N-representability conditions along a potential curve: starting from 6 electrons in 6 orbitals of the triplet BC[CH]

We compare three geometries.
A. The triplet C₂H₅B (SMILES BC[CH], with its heavy atoms numbered from the left). Bond lengths in Å: B–C2 1.58; B–H5 1.17.
B. The triplet C₂H₅B, with its B–H5 bond stretched from 1.17 to 2.00 Å. Bond lengths in Å: B–C2 1.58.
C. The triplet C₂H₅B, with its B–H5 bond stretched from 1.17 to 3.00 Å. Bond lengths in Å: B–C2 1.58.

We keep 6 electrons in 6 atom-centred combinations of ROHF/def2-SVP orbitals of the triplet, and freeze the other 16. They are 1 = sp(B→C2), 2 = sp(C2→B), 3 = sp(B→H5), 4 = s(H5), 5 = sp(C3), 6 = p(C3).

H = Σ h_pq E_pq + ½ Σ (pq|rs)(E_pq E_rs − δ_qr E_ps), where E_pq = a_p†a_q + b_p†b_q, and a and b annihilate up and down electrons. Our bounds are for this finite model, defined by these rounded integrals, with h_pq = h_qp, (pq|rs) = (qp|rs) = (rs|pq) and all others zero. Repulsion integrals under 5 were replaced by their mean field. All energies are in millihartree. H leaves out the nuclear repulsion and the frozen electrons' energy, which change with the geometry, so only the gaps can be compared between geometries. Each integral is given at A/B/C.
h11 = −1948/−1829/−1754, h22 = −2111/−2042/−1990, h33 = −1883/−1730/−1597, h44 = −1698/−1435/−1201, h55 = −1735/−1714/−1698, h66 = −1678/−1656/−1638, h12 = −430/−439/−446, h13 = −84/−84/−63, h14 = −46/−6/2, h15 = 3/3/1, h16 = −5/−5/−4, h23 = −5/28/54, h24 = −38/−10/1, h25 = −50/−49/−49, h26 = −47/−43/−42, h34 = −389/−94/−3, h35 = 0/−6/−1, h36 = 5/5/6, h45 = −13/−6/−4, h46 = −4/−3/−3, h56 = −3/−2/−2
(11|11) = 634/643/647, (11|22) = 464/468/470, (11|33) = 516/472/453, (11|44) = 340/239/176, (11|55) = 220/220/220, (11|66) = 219/220/220, (22|22) = 803/806/809, (22|33) = 334/315/309, (22|44) = 241/187/147, (22|55) = 293/293/293, (22|66) = 301/300/300, (33|33) = 641/558/500, (33|44) = 469/323/226, (33|55) = 181/176/175, (33|66) = 181/176/175, (44|44) = 832/657/567, (44|55) = 142/120/102, (44|66) = 144/122/103, (55|55) = 593/593/594, (55|66) = 494/495/496, (66|66) = 538/540/541
(12|12) = 16/16/16, (13|13) = 52/45/45, (14|14) = 7/0/0, (23|23) = 5/5/0, (34|34) = 13/9/7, (56|56) = 40/40/40
(11|12) = 32/34/35, (11|13) = 17/10/5, (11|14) = 18/6/0, (11|15) = −11/−12/−11, (11|23) = 0/−7/−9, (11|25) = −5/−6/−6, (11|34) = −16/−25/−27, (11|35) = 7/7/7, (22|12) = 8/7/7, (22|13) = 18/7/0, (22|14) = 14/5/0, (22|15) = −7/−7/−7, (22|23) = −34/−35/−32, (22|24) = 0/0/−5, (22|25) = −7/−8/−9, (22|26) = 0/−5/−5, (22|34) = −10/−14/−16, (33|12) = 0/0/5, (33|13) = 20/25/25, (33|15) = −6/−5/0, (33|23) = 14/12/9, (33|34) = 11/−11/−17, (33|35) = 10/9/9, (44|13) = 20/15/10, (44|14) = −32/−9/0, (44|23) = 11/7/0, (44|34) = 15/−8/−13, (44|35) = 7/5/0, (44|45) = −5/0/0, (55|13) = −5/−8/−10, (55|14) = 8/0/0, (55|15) = 5/5/5, (55|23) = −11/−10/−10, (55|34) = −7/−6/−6, (66|13) = 0/0/−7, (66|14) = 7/0/0, (66|23) = −11/−11/−10, (66|34) = −6/−6/−6
(13|14) = −6/−6/−7, (13|34) = 5/0/0

We want one set of conditions that bounds the energy E of the lowest triplet well at all three geometries. Which are needed where? The variational 2-RDM (two-electron reduced density matrix) lower bound, or bootstrap, is a semidefinite program. Its unknowns are the one- and two-body moments (expectation values), and it minimizes ⟨H⟩ under conditions that the true state meets. The moments that it finds, the minimizer, need not be those of any state. They can be taken real, and averaged over spin rotations. For an open shell, averaging over rotations makes the program smaller but the bound weaker. We start with the sum rules ⟨N⟩ = 6, ⟨E_pq N⟩ = 6⟨E_pq⟩ and ⟨S²⟩ = 2, and with ⟨O†O⟩ ≥ 0 for every O that removes two electrons (the P condition), adds two (Q) or moves one (G). At each step we try further conditions, going on to larger ones, up to a limit, if none gains much. We shortlist them by their results, and from that list keep the cheapest that lowers the largest gap at least three quarters as much as the best.

For orbital 1, say, α1 = a1†a1, β1 = b1†b1, α1′ = 1 − α1, n1 = E11, q1 = n1 − 1, S1 is its spin, and s1 projects on single occupation. Numbers are computed in floating point unless they are called proved. Proved bounds are rounded outwards. Unproved energies and gains can be off by 1 in their last digit, as we round them so that they add up. Working uses the printed numbers, an expectation value given without working uses the unrounded moments, and a 0 may be a small number rounded.

The upper bounds come from trial states. Their main configurations are given as the number of electrons in each orbital, with their weights rounded down.
At A, the lowest triplet eigenvector is at −7989.868, with 111111 31.8%, 021111 17.7%, 110211 12.1%, 112011 10.8%, 201111 7.5%, 022011 6.4%.
At B, the lowest triplet eigenvector is at −7262.274, with 111111 38.2%, 021111 20.7%, 110211 11.4%, 201111 9.4%, 020211 5.4%, 112011 5.3%.
At C, the lowest triplet eigenvector is at −6860.027, with 111111 45.7%, 021111 24.2%, 201111 11.4%, 110211 7.4%, 020211 3.2%, 200211 2.3%.

Step 1. P, Q and G leave gaps of 1.069, 1.661 and 2.562.

We look at A. We show a few of the moments, rounded, in units of 10⁻⁴. We mostly pick ones that differ a lot from the trial state's, or that a test below depends on.
moment | meaning | trial state | minimizer
S1·S3 | spin correlation of sp(B→C2) and sp(B→H5) | 64 | 101
S2·S5 | spin correlation of sp(C2→B) and sp(C3) | −58 | −117
S2·S6 | spin correlation of sp(C2→B) and p(C3) | −45 | −98
S3·S4 | spin correlation of sp(B→H5) and s(H5) | −4343 | −4359
S4·S6 | spin correlation of s(H5) and p(C3) | 2 | 49
E52 | an electron from sp(C2→B) to sp(C3) | 861 | 892
E31² | a pair from sp(B→C2) to sp(B→H5) | −49 | −110
Against the trial state, the minimizer changes the terms of H that move no electrons by −1.42. Among the others, it saves most on moving an electron from sp(C2→B) to sp(C3) (−0.36), then a pair from sp(B→C2) to sp(B→H5) (−0.32), then an electron from sp(C2→B) to p(C3) (−0.21).

To find the numbered tests, we scan thousands of simple inequalities at the minimizer, and pick a few that it breaks, favouring short ones with a large estimated gain.

(1) An odd number of electrons in p(C3) leaves a net spin. With Y = q6 and T = 2 S3 + 2 S4 − S6, Y + 2Tz is odd, so its square is at least 1, and averaging over rotations gives 3Y² + 4T² ≥ 3.
⟨Y²⟩ = ⟨1 − s6⟩ = 10000 − 9933 = 67
⟨T²⟩ = ⟨3 s3 + 3 s4 + ¾ s6 + 8 S3·S4 − 4 S3·S6 − 4 S4·S6⟩ = 3(5821) + 3(5821) + ¾(9933) + 8(−4359) − 4(−7) − 4(49) ≈ 7336
⟨3Y² + 4T² − 3⟩ = 3(67) + 4(7336) − 30000 = −455, which is impossible. The trial state gives 230.

We look at B.
moment | meaning | trial state | minimizer
S4·S5 | spin correlation of s(H5) and sp(C3) | 18 | 104
S4·S6 | spin correlation of s(H5) and p(C3) | 14 | 83
E52 | an electron from sp(C2→B) to sp(C3) | 843 | 898
E62 | an electron from sp(C2→B) to p(C3) | 732 | 772
E62E36 | electrons from sp(C2→B) to p(C3) and from p(C3) to sp(B→H5) | −61 | −619
Against the trial state, the minimizer changes the terms of H that move no electrons by −2.13. Among the others, it saves most on moving an electron from sp(C2→B) to sp(C3) (−0.64), then an electron from sp(C2→B) to p(C3) (−0.38), then a pair from sp(B→C2) to sp(B→H5) (−0.23).

Erdahl's T2 condition is ⟨O†O + OO†⟩ ≥ 0 for any sum O of products of a creator followed by two annihilators. The three-body terms cancel.
(2) This tests the amplitude for moving an electron from sp(C2→B) to sp(B→H5) with the T2 operators u = a6†a3a4 and v = b6†b2a4, writing (u,v) for ⟨u†v + vu†⟩.
(u,u) = ⟨α3α4α6′ + α3′α4′α6⟩ = ⟨¼ + ¼ q3q4 − ¼ q3q6 − ¼ q4q6 + ⅓ S3·S4 − ⅓ S3·S6 − ⅓ S4·S6⟩ = 2500 + ¼(−3007) − ¼(11) − ¼(−16) + ⅓(−5203) − ⅓(32) − ⅓(83) ≈ −23.2, which is already impossible
(v,v) = ⟨β2α4β6′ + β2′α4′β6⟩ = ⟨¼ + ¼ q2q4 − ¼ q2q6 − ¼ q4q6 − ⅓ S2·S4 − ⅓ S2·S6 + ⅓ S4·S6⟩ = 2500 + ¼(8) − ¼(−29) − ¼(−16) − ⅓(138) − ⅓(−102) + ⅓(83) ≈ 2529
(u,v) = ⟨a3†b6†b2a6⟩ = ⟨⅙ E32 + ⅙ E32q6 + ⅓ E62E36⟩ = ⅙(52) + ⅙(0) + ⅓(−619) ≈ −198
For O = 15u + v, (O,O) = 225(−23.2) + 2529 + 30(−198) = −8631, which is impossible. The trial state gives 4877.

We look at C.
moment | meaning | trial state | minimizer
S3·S5 | spin correlation of sp(B→H5) and sp(C3) | −87 | −437
S4·S5 | spin correlation of s(H5) and sp(C3) | 92 | 514
S4·S6 | spin correlation of s(H5) and p(C3) | 81 | 400
E52 | an electron from sp(C2→B) to sp(C3) | 855 | 921
E62 | an electron from sp(C2→B) to p(C3) | 723 | 783
Against the trial state, the minimizer changes the terms of H that move no electrons by −2.94. Among the others, it saves most on moving an electron from sp(C2→B) to sp(C3) (−0.77), then an electron from sp(C2→B) to p(C3) (−0.55), then an electron from sp(B→H5) to sp(C3) (−0.38).

T1 is like T2, but for products of three annihilators. T2′ extends T2 by letting each of its two squares add its own single annihilators, on any of the same orbitals, to O. Braces limit O to some orbitals. Three sets in braces give the orbitals for each of O's three factors. Doublet or quartet limits O to that spin. We can ask that a few orbitals have a positive reduced density matrix, with only the electron numbers and spins that the other orbitals can complete. Its higher moments are new unknowns, shared with any other condition on those orbitals.
A condition's cost is its number of Lagrange multipliers: one for an equation or inequality, and r(r + 1)/2 for each spin block with r rows, which makes 2034 for P, Q and G. Its gain is the rise in the bound when we add it and solve again.
To search for good orbitals for a type of condition, we estimate the gains of many choices at one geometry, solve with up to three of the most promising, and list the best at that geometry. Other candidates may just take the orbitals of a numbered test. In all we solve with 17 conditions, and list 9.
condition | cost | gain at A | gain at B | gain at C | largest gap
(2) with any coefficients | 3 | 0.004 | 0.009 | 0.003 | 2.559
T1 on {1,3,4} | 37 | 0.018 | 0.067 | 0.140 | 2.422
(1) for every choice of orbitals | 60 | 0.004 | 0.013 | 0.001 | 2.561
density matrix of {3,4,6} | 103 | 0.008 | 0.023 | 0.064 | 2.498
density matrix of {1,3,4} | 103 | 0.093 | 0.164 | 0.229 | 2.333
doublet T1 on {1,3}{3,4}{1,2,4} | 120 | 0.169 | 0.247 | 0.391 | 2.171
T1 on {1,2,3,4} | 220 | 0.211 | 0.286 | 0.447 | 2.115
quartet T2 on {1,2,5,6} | 300 | 0.050 | 0.141 | 0.172 | 2.390
T2′ on {1,2,5,6}†{3,4}{3,4} | 416 | 0.063 | 0.120 | 0.223 | 2.339
We keep doublet T1 on {1,3}{3,4}{1,2,4}, and the gaps become 0.900, 1.414 and 2.171.

Step 2. The largest gap is at C.
moment | meaning | trial state | minimizer
S3·S5 | spin correlation of sp(B→H5) and sp(C3) | −87 | −573
S4·S5 | spin correlation of s(H5) and sp(C3) | 92 | 643
E52 | an electron from sp(C2→B) to sp(C3) | 855 | 939
E62 | an electron from sp(C2→B) to p(C3) | 723 | 794
E35E63 | electrons from sp(C3) to sp(B→H5) and from sp(B→H5) to p(C3) | 18 | 483

(3) This tests the amplitude for moving an electron from sp(C3) to p(C3) with the T2 operators u = a5†a3a4, v = a6†a3a4 and w = b5†a3b4.
(u,u) = ⟨α3α4α5′ + α3′α4′α5⟩ = ⟨¼ + ¼ q3q4 − ¼ q3q5 − ¼ q4q5 + ⅓ S3·S4 − ⅓ S3·S5 − ⅓ S4·S5⟩ = 29
(v,v) = ⟨α3α4α6′ + α3′α4′α6⟩ = ⟨¼ + ¼ q3q4 − ¼ q3q6 − ¼ q4q6 + ⅓ S3·S4 − ⅓ S3·S6 − ⅓ S4·S6⟩ = −6, which is already impossible
(w,w) = ⟨α3β4β5′ + α3′β4′β5⟩ = ⟨¼ + ¼ q3q4 − ¼ q3q5 − ¼ q4q5 − ⅓ S3·S4 + ⅓ S3·S5 − ⅓ S4·S5⟩ = 3728
(u,v) = ⟨a6†a5 − a6†a5α3 − a6†a5α4⟩ = ⟨⅙ E65 − ⅙ E65q3 − ⅙ E65q4 + ⅙ E35E63 + ⅙ E45E64⟩ = 84
(u,w) = ⟨a4†b5†b4a5⟩ = ⟨−⅔ S4·S5⟩ = −429
(v,w) = ⟨a6†b4†b5a4⟩ = ⟨⅙ E65 + ⅙ E65q4 + ⅓ E45E64⟩ = −6
For O = 10u − 9v + w, (O,O) = 100(29) + 81(−6) + 3728 − 180(84) + 20(−429) − 18(−6) = −17450, which is impossible. The trial state gives 7232.

We solve with 18 conditions, and list 7.
condition | cost | gain at A | gain at B | gain at C | largest gap
(3) with any coefficients | 6 | 0.003 | 0.014 | 0.009 | 2.162
T1 on {3,4,5} | 37 | 0.017 | 0.012 | 0.022 | 2.149
quartet T2 on {1,2,5} | 45 | 0.000 | 0.001 | 0.002 | 2.169
T2′ on {1,2}†{4}{3,4} | 108 | 0.000 | 0.000 | 0.012 | 2.159
T1 on {1,3,4,5} | 220 | 0.076 | 0.043 | 0.056 | 2.115
quartet T2 on {1,2,5,6} | 300 | 0.052 | 0.153 | 0.151 | 2.020
doublet T1 on {1,2}{1,3}{1,2,4,5,6} | 378 | 0.401 | 0.604 | 0.871 | 1.300
We keep doublet T1 on {1,2}{1,3}{1,2,4,5,6}, and the gaps become 0.499, 0.810 and 1.300.

Step 3. The largest gap is at C.
moment | meaning | trial state | minimizer
S3·S5 | spin correlation of sp(B→H5) and sp(C3) | −87 | −428
S4·S5 | spin correlation of s(H5) and sp(C3) | 92 | 591
E52 | an electron from sp(C2→B) to sp(C3) | 855 | 914
E62 | an electron from sp(C2→B) to p(C3) | 723 | 777
E35E63 | electrons from sp(C3) to sp(B→H5) and from sp(B→H5) to p(C3) | 18 | 351

(4) This tests the amplitude for moving an electron from sp(C3) to p(C3) with the T2 operators u = a5†a3a4 and v = a6†a3a4.
(u,u) = ⟨α3α4α5′ + α3′α4′α5⟩ = ⟨¼ + ¼ q3q4 − ¼ q3q5 − ¼ q4q5 + ⅓ S3·S4 − ⅓ S3·S5 − ⅓ S4·S5⟩ = 2500 + ¼(−1639) − ¼(−5) − ¼(−13) + ⅓(−6146) − ⅓(−428) − ⅓(591) = −8.25, which is already impossible
(v,v) = ⟨α3α4α6′ + α3′α4′α6⟩ = ⟨¼ + ¼ q3q4 − ¼ q3q6 − ¼ q4q6 + ⅓ S3·S4 − ⅓ S3·S6 − ⅓ S4·S6⟩ = 2500 + ¼(−1639) − ¼(4) − ¼(−16) + ⅓(−6146) − ⅓(−43) − ⅓(127) ≈ 16.6
(u,v) = ⟨a6†a5 − a6†a5α3 − a6†a5α4⟩ = ⟨⅙ E65 − ⅙ E65q3 − ⅙ E65q4 + ⅙ E35E63 + ⅙ E45E64⟩ = ⅙(34) − ⅙(−9) − ⅙(−5) + ⅙(351) + ⅙(134) ≈ 89
For O = u − v, (O,O) = −8.25 + 16.6 − 2(89) ≈ −170, which is impossible. The trial state gives 46.

We solve with 34 conditions, and list 12. From a long list like this one we also drop some at random, but never the best of all at that geometry.
condition | cost | gain at A | gain at B | gain at C | largest gap
T2 on {5,6}†{3}{4} | 13 | 0.004 | 0.024 | 0.026 | 1.274
quartet T2 on {1,2,6} | 45 | 0.000 | 0.002 | 0.002 | 1.298
density matrix of {3,4,5} | 103 | 0.024 | 0.011 | 0.037 | 1.263
T2 on {3,4}†{5,6}{3,4,5,6} | 355 | 0.012 | 0.046 | 0.094 | 1.206
doublet T1 on {2,3}{3,4,5}{2,3,4,6} | 378 | 0.037 | 0.091 | 0.151 | 1.149
T2′ on {3,4,5}†{6}{3,4,5} | 396 | 0.007 | 0.032 | 0.045 | 1.255
T2′ on {3,4,5}†{3,5}{4,5} | 423 | 0.019 | 0.008 | 0.013 | 1.287
T2′ on {1,2,3,4,5,6}†{4}{3,4} | 486 | 0.007 | 0.043 | 0.117 | 1.183
doublet T1 on {1,3,4,5,6} | 820 | 0.070 | 0.133 | 0.271 | 1.029
T1 on {1,3,4,5,6} | 875 | 0.085 | 0.133 | 0.271 | 1.029
T2 on {3,4,5,6}†{2,4}{1,3,5,6} | 2608 | 0.041 | 0.112 | 0.185 | 1.115
all of T1 | 2695 | 0.368 | 0.567 | 0.956 | 0.344
We keep all of T1, and the gaps become 0.131, 0.243 and 0.344.

Step 4. The largest gap is at C.
moment | meaning | trial state | minimizer
S2·S5 | spin correlation of sp(C2→B) and sp(C3) | −64 | −95
S3·S5 | spin correlation of sp(B→H5) and sp(C3) | −87 | −113
S4·S5 | spin correlation of s(H5) and sp(C3) | 92 | 124
E52 | an electron from sp(C2→B) to sp(C3) | 855 | 877
E62 | an electron from sp(C2→B) to p(C3) | 723 | 739

We solve with 15 conditions, and list 6.
condition | cost | gain at A | gain at B | gain at C | largest gap
T1 on {1,2,3,4} | 220 | 0.000 | 0.000 | 0.000 | 0.344
T2′ on {4,5,6}†{3,4}{1,3,4} | 640 | 0.000 | 0.000 | 0.004 | 0.340
density matrix of {1,2,3,4} | 813 | 0.035 | 0.046 | 0.056 | 0.288
quartet T2 on {1,2,3,4,5} | 1275 | 0.005 | 0.001 | 0.000 | 0.344
T2′ on {1,2,3,4} | 2928 | 0.000 | 0.012 | 0.021 | 0.323
T2 on {1,2,3,4,5}†{3,4,5}{1,2,3,4,5} | 6600 | 0.011 | 0.013 | 0.023 | 0.321
We keep the density matrix of {1,2,3,4}, and the gaps become 0.096, 0.197 and 0.288.

The non-parallelity error, the largest gap less the smallest, has gone from 1.493 to 0.192. For comparison, P, Q and G would leave 0.131, 0.243 and 0.344 with all of T1 at a cost of 2695, or 0.007, 0.020 and 0.038 with all of T2′ at a cost of 30201.

For the member of the multiplet with Sz = S, which S₊ annihilates, instead of the average over rotations, P, Q and G alone would cost 5772 and leave an energy gap of 0.612 at A, 0.819 at B and 1.299 at C.

For the conditions that we kept, the Lagrange multipliers write H as a constant plus terms with nonnegative expectation values (a sum-of-squares certificate, too long to print). Rounding them and the trial states, checking in exact arithmetic and rounding the result outwards proves −7989.965 ≤ E(A) ≤ −7989.867, −7262.472 ≤ E(B) ≤ −7262.274 and −6860.315 ≤ E(C) ≤ −6860.027.
Evaluating the certificate in the trial state shows where the remaining gap at C is, rounded so as to add up: 0.011 in P, 0.009 in Q, 0.072 in G, 0.187 in all of T1 and 0.009 in the density matrix of {1,2,3,4}. The other conditions have under 0.001 each.